Particular solutions in a notched hexagon

The vertices are A(0, 0), B(7, 0), C(6, 2), D(5, 2), E(4, 1) and F(1, 1), anticlockwise. Enclose the lowest eigenvalues of the continuum −∇² with hard walls.

Bounds are rounded outwards (lower ones down, upper ones up), and the relative error ε is rounded up.

In polar coordinates about a corner, with θ = 0 on the next side and continuous across the polygon, write [ν] = J_ν(2.09r) sin νθ. If ν is a multiple of 180°/angle, this vanishes on both adjacent sides. The sum u of the terms below solves −∇²u = 2.09²u exactly, and is fitted to be small on the walls. Every fit starts from an accurate finite-element estimate of the level.

corner | angle | terms | r, θ at (5.4, 1) | value there
A | 45° | 0.75[4] | 5.492, 10.5° | 0.0460
B | 63.43° | −2.25[2.838] | 1.887, 31.4° | −0.9916
C | 116.57° | 2.4[1.544] − 0.41[3.088] + 0.64[4.633] | 1.166, 59.0° | 1.2331
D | 135° | 0.43[4/3] + 0.04[8/3] + 1.13[4] | 1.077, 66.8° | 0.1749
E | 225° | 0.71[4/5] − 0.6[8/5] + 0.45[12/5] + 0.28[16/5] − 0.83[4] | 1.400, 180.0° | 0.5375
F | 135° | 0.13[4/3] + 1.05[8/3] + 1.07[4] | 4.400, 135.0° | 0

side | u at its midpoint, corner by corner | proved bound on its size along the side
AB | −0.544 + 0.223 + 0.070 + 0.301 = 0.050 | 0.11
BC | 0.054 + 0.239 − 0.258 = 0.035 | 0.044
CD | 0.154 − 0.309 − 0.067 + 0.251 = 0.029 | 0.036
DE | −0.167 − 0.060 + 0.426 − 0.144 = 0.055 | 0.058
EF | 0.293 − 0.029 + 0.141 − 0.373 = 0.032 | 0.034
FA | 0.077 − 0.240 + 0.203 − 0.061 = −0.021 | 0.042

On the disc of radius 0.95 about (5.4, 1), the angular mean of u is 1.000 J₀(2.09r), whose square integrates to 1.000²π×0.95²(J₀² + J₁²), with J₀ = 0.232 and J₁ = 0.578 at the rim. So ‖u‖ ≥ 1.04. Then ε = (wall maximum)√area/‖u‖ ≤ 0.11√8/1.04 ≤ 0.30, and Moler–Payne puts a level between 2.09²/(1 ± ε), in [3.36, 6.25]. It is λ₁, since finite elements prove λ₂ ≥ 8.81. Longer sums, with the wavenumber refitted, give:

terms | relative error ε | lower | upper | time
24 | 0.066 | 4.24 | 4.85 | 0.4 s
32 | 0.0042 | 4.515 | 4.554 | 0.6 s
40 | 0.0026 | 4.522 | 4.547 | 0.7 s
48 | 0.00069 | 4.5313 | 4.5377 | 0.8 s

With one corner left out and all 40 terms placed at the others, ε is 0.17 without E (ν = 4/5), 0.031 without D (ν = 4/3), 0.017 without C (ν = 1.544), 0.0020 without B (ν = 2.838), 0.0018 without A (ν = 4) and 0.0014 without F (ν = 4/3).

Higher levels are enclosed in the same way, and numbered by finite-element bounds on their neighbours.

level | the one before ≤ | the next ≥ | ε, 48 terms | enclosure
2 | 4.54 | 10.4 | 0.0034 | 8.921 to 8.983
3 | 8.96 | 11.8 | 0.0060 | 10.58 to 10.72
4 | 10.7 | 12.5 | 0.012 | 11.89 to 12.19